Three different atoms in a one-dimensional trap

Atoms A, B and C of masses 1, 3 and 2 move on a continuous line, each in a harmonic trap with ħ = ω = 1. Pairs repel by gδ(x − x′), with g(AB) = 2, g(AC) = 3 and g(BC) = 3. E is the third level of even parity of the internal motion, without the centre of mass's ½.

Bounds are rounded outwards (lower ones down, upper ones up). Gaps come from the printed numbers.

In mass-scaled coordinates this is a plane oscillator, where a pair of reduced mass μ makes a δ line of strength γ = g√μ: 2√(3/4) = 1.7321 for AB, 3√(2/3) = 2.4495 for AC and 3√(6/5) = 3.2863 for BC. Each ordering fills a wedge of angle φ, with cos²φ = (3/4) × (2/3)/1² = 1/2 (45.00°) for BAC, cos²φ = (3/4) × (6/5)/3² = 1/10 (71.57°) for ABC and cos²φ = (2/3) × (6/5)/2² = 1/5 (63.43°) for ACB. Free levels are 1, 3, 3, 3, 5, 5, 5, 5, …, and hard cores on all three pairs give 1 + 180°/45.00° in BAC, so 3 ≤ E ≤ 5.

In the free states with (2, 0), (1, 1) and (0, 2) quanta along and across AB, √π V = 1.7321 × [[1, 0, 0], [0, 0, 0], [0, 0, 1/2]] + 2.4495 × [[3/8, 0.1768, 3/8], [0.1768, 3/4, 0.1768], [3/8, 0.1768, 3/8]] + 3.2863 × [[83/200, 0.1485, 27/200], [0.1485, 27/100, −0.3606], [27/200, −0.3606, 163/200]] ≈ [[4.014, 0.921, 1.362], [0.921, 2.724, −0.752], [1.362, −0.752, 4.463]], with eigenvalues 1.600, 3.982 and 5.619, so first order estimates 3 + 3.982/√π = 5.247, beyond even the hard-core value.

Weinstein weakens each line by letting it act on only n Hermite modes. With G their free resolvent, each negative eigenvalue of 1/γ + G(ε) is a level lifted above ε. Take ε = 3.36 and the mode exp(−x²/2), which leaves 2.86 for the motion across. On one line G = Γ(−1.18)/2Γ(−0.68) = −0.6542. Between lines √π G = Σⱼ C(2j, j) 4⁻ʲ cos²ʲφ/(2j + 1 − ε):
AB and AC: −1/2.36 − (1/4)/0.36 + (3/32)/1.64 + (5/128)/3.64 + (35/2048)/5.64 + …, so the whole series gives G = −0.5899
AB and BC: −1/2.36 − (1/20)/0.36 + (3/800)/1.64 + (1/3200)/3.64 + 2.73×10⁻⁵/5.64 + …, so G = −0.3161
AC and BC: −1/2.36 − (1/10)/0.36 + (3/200)/1.64 + (1/400)/3.64 + (7/16000)/5.64 + …, so G = −0.3902.
On AB, AC and BC, 1/γ + G = [[0.5774 − 0.6542, −0.5899, −0.3161], [−0.5899, 0.4082 − 0.6542, −0.3902], [−0.3161, −0.3902, 0.3043 − 0.6542]], with eigenvalues −1.10, −0.012 and 0.435. Of four free levels under 3.36, two can stay, so E ≥ 3.36. At 3.41, [[0.029, −0.536, −0.302], [−0.536, −0.140, −0.366], [−0.302, −0.366, −0.244]] lifts one of four, too few.

Rayleigh–Ritz with polynomials in each wedge's polar coordinates gives upper bounds. Gaps are relative to the shift from 3, about 1.07.
n | trial functions | lower | upper | gap | time
1 | hard cores | 3.36 | 5.00 | 153% | 0.12 s
2 | 19 | 4.06 | 4.17 | 10% | 0.13 s
4 | 61 | 4.07323 | 4.07361 | 0.036% | 0.17 s
8 | 127 | 4.073501 | 4.073580 | 0.0074% | 0.25 s
16 | 271 | 4.073556 | 4.073580 | 0.0022% | 0.38 s
32 | 433 | 4.0735717 | 4.0735791 | 0.00069% | 0.70 s
So 4.0735717 ≤ E ≤ 4.0735791. Eight modes give 3.780 without AB (whose trial ⟨V⟩ is 0.233), 3.887 without AC (whose trial ⟨V⟩ is 0.154) and 3.735 without BC (whose trial ⟨V⟩ is 0.116).

The same methods enclose the other low levels of this symmetry.
level | free | bounds (lower at n = 8) | all cores hard
lowest | 1 | [2.7615, 2.7630] | 1 + 180°/71.57° ≈ 3.515 in ABC
second | 3 | [3.442412, 3.442449] | 1 + 180°/63.43° ≈ 3.838 in ACB
fourth | 3 | [4.6216, 4.6263] | 3 + 180°/71.57° ≈ 5.515 in ABC
fifth | 5 | [5.393526, 5.393597] | 3 + 180°/63.43° ≈ 5.838 in ACB
sixth | 5 | [5.514749, 5.514778] | 1 + 360°/71.57° ≈ 6.030 in ABC

Scaling all couplings:
g(AB), g(AC), g(BC) | lower at n = 16 | upper
0.2, 0.3, 0.3 | 3.2049307 | 3.2049308
1, 1.5, 1.5 | 3.7338773 | 3.7338841
4, 6, 6 | 4.409425 | 4.409445
20, 30, 30 | 4.8625426 | 4.8625431